Quantum free energy of a crystal with the Lieb structure at T = 1/2

An infinite planar crystal has lattice vectors (2, 0) and (0, 2), with A of mass 2 at (0, 0) and B of mass 1 at (1, 0), (0, 1). Each pair along a unit vector n has energy ½κ(n·(u − u′))² in its in-plane displacements, with κ = 3 at distance 1 and κ = 2 at distance √2. With ħ and Boltzmann's constant 1, bound W, the excess of the quantum over the classical free energy per mode.

Bounds are rounded outwards (lower ones down, upper ones up), and the gaps between them come from the printed numbers.

W is the mean of g = T ln(sinh y/y), y = √x, over the eigenvalues x = ω² of D, the matrix of force constants with each row divided by the mass of its site. As a sum of T ln(1 + x/ν²) over Matsubara frequencies ν, g(x) has derivatives of alternating sign. Since (a − b)² ≤ 2a² + 2b² for each spring, x is at most twice the highest ω² of one atom with the rest clamped, so x ≤ 20.

Site A has four springs of 3 to mass 1, so its own block of D has eigenvalues 3, 3 and it adds to tr D² 2×3² + 4×9/2 = 36.
Each of the two sites B has two springs of 3 to mass 2 and four springs of 2 to mass 1, so its own block of D has eigenvalues 4, 10 and it adds to tr D² 4² + 10² + 2×9/2 + 4×4 = 141.

For k = 0, 1, …, the moments mₖ = ⟨xᵏ⟩ begin 1, 17/3, 53, 1778/3, 21344/3, 176633/2, 2234015/2, 28592783/2. The means of (20 − x)xᵏ begin 43/3, 181/3, 1402/3, 14216/3, 323861/6, 1298645/2.

A Gauss, Radau or Lobatto rule replaces the spectrum by a few weighted nodes with the same moments up to order K, fixing none, one or both ends of x's range as nodes. The others are the roots of a polynomial that is orthogonal under the weight which vanishes at those ends. The rule integrates a Hermite interpolant of g, whose remainder has one sign, so rules with a node at 0 give lower bounds and the others upper bounds.
K = 1: Lobatto gives (43/60) g(0) + (17/60) g(20), so W ≥ 0.323.
   Gauss gives g(17/3), so W ≤ 0.406.
K = 2: Radau gives (188/477) g(0) + (289/477) g(159/17), so W ≥ 0.377.
   Radau gives 0.9077 g(181/43) + (188/2037) g(20) ≈ 0.2828 + 0.1053, so W ≤ 0.389.
K = 3: Lobatto gives 0.3272 g(0) + 0.63563 g(1402/181) + 0.03716 g(20) ≈ 0 + 0.33770 + 0.04238, so W ≥ 0.3800.
   Gauss, from the roots of 188x² − 2631x + 4945, gives 0.63977 g(2.2371) + 0.36023 g(11.758) ≈ 0.1115 + 0.2706, so W ≤ 0.3821.
K = 4: Radau, from the roots of 4945x² − 80146x + 232412, gives 0.1736 g(0) + 0.53248 g(3.7827) + 0.29396 g(12.425) ≈ 0 + 0.15066 + 0.23091, so W ≥ 0.38157.
   Radau, from the roots of 27525x² − 357526x + 607492, gives 0.60139 g(2.0103) + 0.389576 g(10.9789) + 0.009030 g(20) ≈ 0.09475 + 0.27679 + 0.01030, so W ≤ 0.38184.
K = 5: Lobatto, from the roots of 1214984x² − 18757177x + 49863810, gives 0.1512 g(0) + 0.529581 g(3.41285) + 0.3165249 g(12.02536) + 0.002648 g(20) ≈ 0 + 0.136447 + 0.242162 + 0.003020, so W ≥ 0.381629.
   Gauss, from the roots of 242018x³ − 4893304x² + 24960757x − 25535179, gives 0.440071 g(1.36234) + 0.311297 g(6.04530) + 0.248632 g(12.8111) ≈ 0.047870 + 0.133638 + 0.200171, so W ≤ 0.381679.

Gaps are relative to the last row's midpoint, W ≈ 0.382.
K | W ≥ | W ≤ | gap/W
6 | 0.3816628 | 0.3816712 | 0.0022%
7 | 0.3816643 | 0.3816660 | 0.00045%
8 | 0.38166542 | 0.38166572 | 7.9×10⁻⁵%
These rules and 18 exact moments took 0.1 s. The Wigner–Kirkwood series begins 17/36 − 53/360 + 127/1215 − 1334/14175 ≈ 0.3354. At K = 8, knowing only x ≤ 40 gives W ≤ 0.38166582, and having no ceiling W ≤ 0.38166597, which multiply the gap by 1.3 and 1.8.

The derivatives of √x alternate too, so the K = 8 rules put the zero-point energy per mode at 1.067 ≤ ⟨ω⟩/2 ≤ 1.081.